Free energy of a spin-1 Heisenberg cluster on an open chain of 5

Quantum spins a, b, c, d, e of size 1 have H = ΣJ S·S′ = a·b + c·d − 2 (b·c + d·e). With ħ and Boltzmann's constant 1, bound F = −T ln Z at T = 3.

Bounds are rounded outwards (lower ones down, upper ones up), and the gaps between them come from the printed numbers.

There are 3⁵ = 243 states. With X = S(S + 1) = 2, the means mₙ of Hⁿ over them are m₁ = 0, m₂ = ΣJ²XX′/3 = (2×2² + 2×4×2²)/3 = 40/3 and, with no triangles, m₃ = −ΣJ³XX′/6 = −(2×2² − 2×8×2²)/6 = 28/3. Exact integer traces give the next ones as 1264/3, 2620/3, 164144/9, 1788220/27.

Adding angular momenta, a·b ≥ −2, −2 b·c ≥ −2, c·d ≥ −2 and −2 d·e ≥ −2, so H ≥ −8. Likewise a·b ≤ 1, −2 b·c ≤ 4, c·d ≤ 1 and −2 d·e ≤ 4, so H ≤ 10.

Z/243 is the mean over the spectrum of φ(x) = exp(−(1/3)x), whose derivatives alternate in sign. A Gauss, Radau or Lobatto rule replaces the spectrum by a few weighted nodes with the same first K moments. It fixes none, one or both of those two ends as nodes, and the others are the roots of an orthogonal polynomial. By Hermite's remainder it overestimates Z if it has a node at −8, and otherwise underestimates it.
K = 2: Radau gives (5/29) φ(−8) + (24/29) φ(5/3) ≈ 2.481 + 0.475, so F ≥ −19.731.
   Radau gives (15/17) φ(−4/3) + (2/17) φ(10) ≈ 1.3761 + 0.0042, so F ≤ −17.446.
K = 3: Lobatto gives 0.10717 φ(−8) + 0.8286 φ(13/50) + 0.06419 φ(10) ≈ 1.542 + 0.760 + 0.002, so F ≥ −18.984.
   Gauss, from the roots of 30x² − 21x − 400, gives 0.5477 φ(−3.318) + 0.4523 φ(4.018) ≈ 1.655 + 0.119, so F ≤ −18.198.
K = 4: Radau, from the roots of 422x² − 1362x − 3849, gives 0.05220 φ(−8) + 0.63626 φ(−1.8104) + 0.3115 φ(5.038) ≈ 0.7513 + 1.1634 + 0.0581, so F ≥ −18.518.
   Radau, from the roots of 1195x² + 1830x − 12378, gives 0.4162 φ(−4.074) + 0.5554 φ(2.543) + 0.02835 φ(10) ≈ 1.618 + 0.238 + 0.001, so F ≤ −18.336.
K = 5: Lobatto, from the roots of 24731x² − 20376x − 241023, gives 0.03426 φ(−8) + 0.5212 φ(−2.737) + 0.4262 φ(3.561) + 0.01832 φ(10) ≈ 0.4931 + 1.2979 + 0.1300 + 0.0007, so F ≥ −18.439.
   Gauss, from the roots of x³ − 1.9152x² − 30.259x + 16.203, gives 0.27264 φ(−4.9138) + 0.5615 φ(0.5229) + 0.1659 φ(6.306) ≈ 1.403 + 0.472 + 0.020, so F ≤ −18.396.
K = 6: Radau, from the roots of x³ − 4.418x² − 22.18x + 39.03, gives 0.018233 φ(−8) + 0.36303 φ(−3.883) + 0.4984 φ(1.472) + 0.12035 φ(6.829) ≈ 0.262 + 1.325 + 0.305 + 0.012, so F ≥ −18.412.
   Radau, from the roots of x³ + 0.639029x² − 26.3478x − 10.2543, gives 0.2168 φ(−5.270) + 0.52453 φ(−0.3878) + 0.24904 φ(5.0184) + 0.0096174 φ(10) ≈ 1.2559 + 0.5969 + 0.0467 + 0.0003, so F ≤ −18.404.

Twenty traces took 0.02 s. Gaps are relative to −T ln 243 − F, which is 1.93 at the last row's midpoint.
K | F ≥ | F ≤ | gap
6 | −18.4118 | −18.4045 | 0.38%
7 | −18.4085 | −18.4071 | 0.073%
8 | −18.40769 | −18.40750 | 0.0098%
9 | −18.407600 | −18.407573 | 0.0014%
10 | −18.4075829 | −18.4075798 | 0.00016%
11 | −18.40758141 | −18.40758103 | 2.0×10⁻⁵%
For the lower bound at K = 6, the floor −6.98 from a certified diagonalization gives −18.4102.

Lieb's coherent-state bounds put Z/243 between those of classical spins of lengths S and S + 1. On this tree they are products of sinh(u)/u over bonds, where u is |J|/T times the two lengths. The shorter spins have u = 1/3 (×2), 2/3 (×2) and the longer ones 4/3 (×2), 8/3 (×2), so −24.09 ≤ F ≤ −17.02.

The susceptibility has χT = tr M²e^(−H/T)/Z, with M = ΣSᶻ. The same rules bound that trace, on the spectrum weighted by M², and it is divided by the opposite bound on Z. The mean of M² over all states is ΣX/3 = 10/3, that of M²H is (2/9)ΣJXX′ = −16/9, and higher powers of H give 296/9, −424/27, 20776/27, 126808/243. With K = 12:
T | F ≥ | F ≤ | χT ≥ | χT ≤
12 | −66.459 | −66.458 | 3.439 | 3.440
6 | −34.008 | −34.007 | 3.461 | 3.462
3 | −18.408 | −18.407 | 3.300 | 3.301
3/2 | −11.406 | −11.405 | 2.651 | 2.652
3/4 | −8.567 | −8.558 | 1.66 | 1.71